Gap of a frustration-free condensate with 4 modes

N bosons with annihilators a, b, c, d have the Hamiltonian H/N, where H = B₁†B₁ + B₂†B₂ + B₃†B₃ + B₄†B₄ + B₅†B₅ + B₆†B₆ + B₇†B₇ and
B₁ = a² − ab
B₂ = a² − ac
B₃ = b² − bd
B₄ = b² − cd
B₅ = bd − c²
B₆ = bd − d²
B₇ = c² − cd
Bound the least nonzero level Δ as N → ∞.

All bounds are rounded outwards (lower ones down, upper ones up). The percentage width comes from the printed bounds.

H is a sum of positive terms hᵢⱼ, one for each pair of particles. On monomials in the creation operators it acts by differentiation, and is an integer matrix. Two particles: H = [[4,−1,−1], [−2,1,0], [−2,0,1]] on a²,ab,ac; H = [[4,−1,0,−1,0], [−2,3,−2,0,−2], [0,−1,4,−1,0], [−2,0,−2,2,0], [0,−1,0,0,2]] on b²,bd,c²,cd,d²; and H = 0 on any other pair. So a pair term has norm at most 6.324.

Upper bounds. A condensate φ on which every B vanishes has zero energy. Move one boson to an eigenvector of the weighted sum of ∇B∇Bᵀ/|φ|². That state is an eigenstate of H/N up to an error of order 1/√N, so each nonzero eigenvalue x is at least Δ. For example, by amplitudes a:b:c:d,
0:1:1:1 has [[2,0,0,0], [0,7,−4,−3], [0,−4,6,−2], [0,−3,−2,5]]/3, x(3x − 2)(3x² − 18x + 26) = 0, so Δ ≤ 2/3.
1:1:1:1 has [[2,−1,−1,0], [−1,8,−4,−3], [−1,−4,7,−2], [0,−3,−2,5]]/4, x(16x³ − 88x² + 140x − 57) = 0, so Δ ≤ 0.6244.

Lower bounds. H² sums products of pair terms that coincide (≥ 0), share one particle (T) or are disjoint (R ≥ 0). If T + tR ≥ κH for n particles and some fixed t, averaging over the n-subsets of N particles gives T + tR(n − 3)/(N − 3) ≥ κH(N − 2)/(n − 2). For large N the left side is at most H², so Δ ≥ κ/(n − 2). For n = 3, κ is the least generalized eigenvalue away from the zero mode. On the classes of connected states on which H acts:
a³,a²b,a²c,a²d,ab²,abc,abd,ac²,acd,ad²: H = [[12,−2,−2,0,0,0,0,0,0,0], [−6,6,0,0,−2,−1,0,0,0,0], [−6,0,6,0,0,−1,0,−2,0,0], [0,0,0,4,0,0,−1,0,−1,0], [0,−2,0,0,6,0,−1,0,−1,0], [0,−2,−2,0,0,2,0,0,0,0], [0,0,0,−2,−2,0,4,−2,0,−2], [0,0,−2,0,0,0,−1,6,−1,0], [0,0,0,−2,−2,0,0,−2,3,0], [0,0,0,0,0,0,−1,0,0,2]], T = [[108,−26,−26,0,4,4,0,4,0,0], [−78,28,10,0,−14,−3,2,0,2,0], [−78,10,28,0,0,−3,2,−14,2,0], [0,0,0,0,4,0,−3,4,−2,2], [12,−14,0,4,18,0,−3,0,−3,0], [24,−6,−6,0,0,2,0,0,0,0], [0,4,4,−6,−6,0,6,−6,0,−2], [12,0,−14,4,0,0,−3,18,−3,0], [0,4,4,−4,−6,0,0,−6,4,0], [0,0,0,2,0,0,−1,0,0,0]], (κ − 1)(κ − 4)(3κ⁷ − 37κ⁶ + 45κ⁵ + 323κ⁴ − 617κ³ + 91κ² + 241κ − 81) = 0, κ = −2.951
b³,b²c,b²d,bc²,bcd,bd²,c³,c²d,cd²,d³: H = [[12,0,−2,0,−1,0,0,0,0,0], [0,4,0,0,−1,0,0,−2,0,0], [−6,0,10,−2,0,−4,0,0,−2,0], [0,0,−2,4,−1,0,0,0,0,0], [−6,−2,0,−2,5,0,−6,0,−2,0], [0,0,−4,0,0,8,0,−2,0,−6], [0,0,0,0,−1,0,12,−2,0,0], [0,−2,0,0,0,−2,−6,8,−2,0], [0,0,−2,0,−1,0,0,−2,6,0], [0,0,0,0,0,−2,0,0,0,6]], T = [[102,2,−30,2,−11,6,6,0,6,0], [6,2,0,2,−2,4,6,−12,4,0], [−90,0,86,−14,6,−48,0,8,−20,18], [6,2,−14,2,−3,6,6,0,6,0], [−66,−4,12,−6,20,0,−60,12,−12,0], [18,4,−48,6,0,60,12,−18,4,−54], [6,2,0,2,−10,4,102,−28,4,0], [0,−12,8,0,6,−18,−84,52,−16,6], [18,4,−20,6,−6,4,12,−16,24,0], [0,0,6,0,0,−18,0,2,0,30]], 40κ⁹ − 1532κ⁸ + 23238κ⁷ − 176129κ⁶ + 677080κ⁵ − 1039344κ⁴ − 741582κ³ + 3838816κ² − 2495936κ − 554368 = 0, κ = −1.559
That proves nothing.

Lower bounds on Δ as n grows. Knabe's version uses only the n-particle gap ε and the pair term's norm, and the other columns are κ/(n − 2):
n | largest matrix | gap ε of H ≥ | Knabe (ε − 6.324)/(n − 2) | t = 0 | t = 1 | t = 100 | seconds
3 | 10 | 0.8233 | none | fails (≈ −3.0) | fails (≈ −3.0) | fails (≈ −3.0) | 0.02
4 | 20 | 2.422 | none | fails (≈ −1.4) | fails (≈ −0.89) | fails (≈ −0.24) | 0.03
5 | 35 | 3.607 | none | fails (≈ −0.74) | fails (≈ −0.29) | fails (≈ −0.037) | 0.03
7 | 84 | 4.625 | none | fails (≈ −0.20) | fails (≈ −0.049) | 0.129 | 0.05
10 | 220 | 5.315 | none | fails (≈ −0.033) | 0.0451 | 0.279 | 0.3

So 0.279 ≤ Δ ≤ 0.6244, a width of 55% of the upper bound. A worst state (uncertified) at n = 10, t = 100 has mean composition 23:26:25:26%, against 25:25:25:25% for the best condensate above.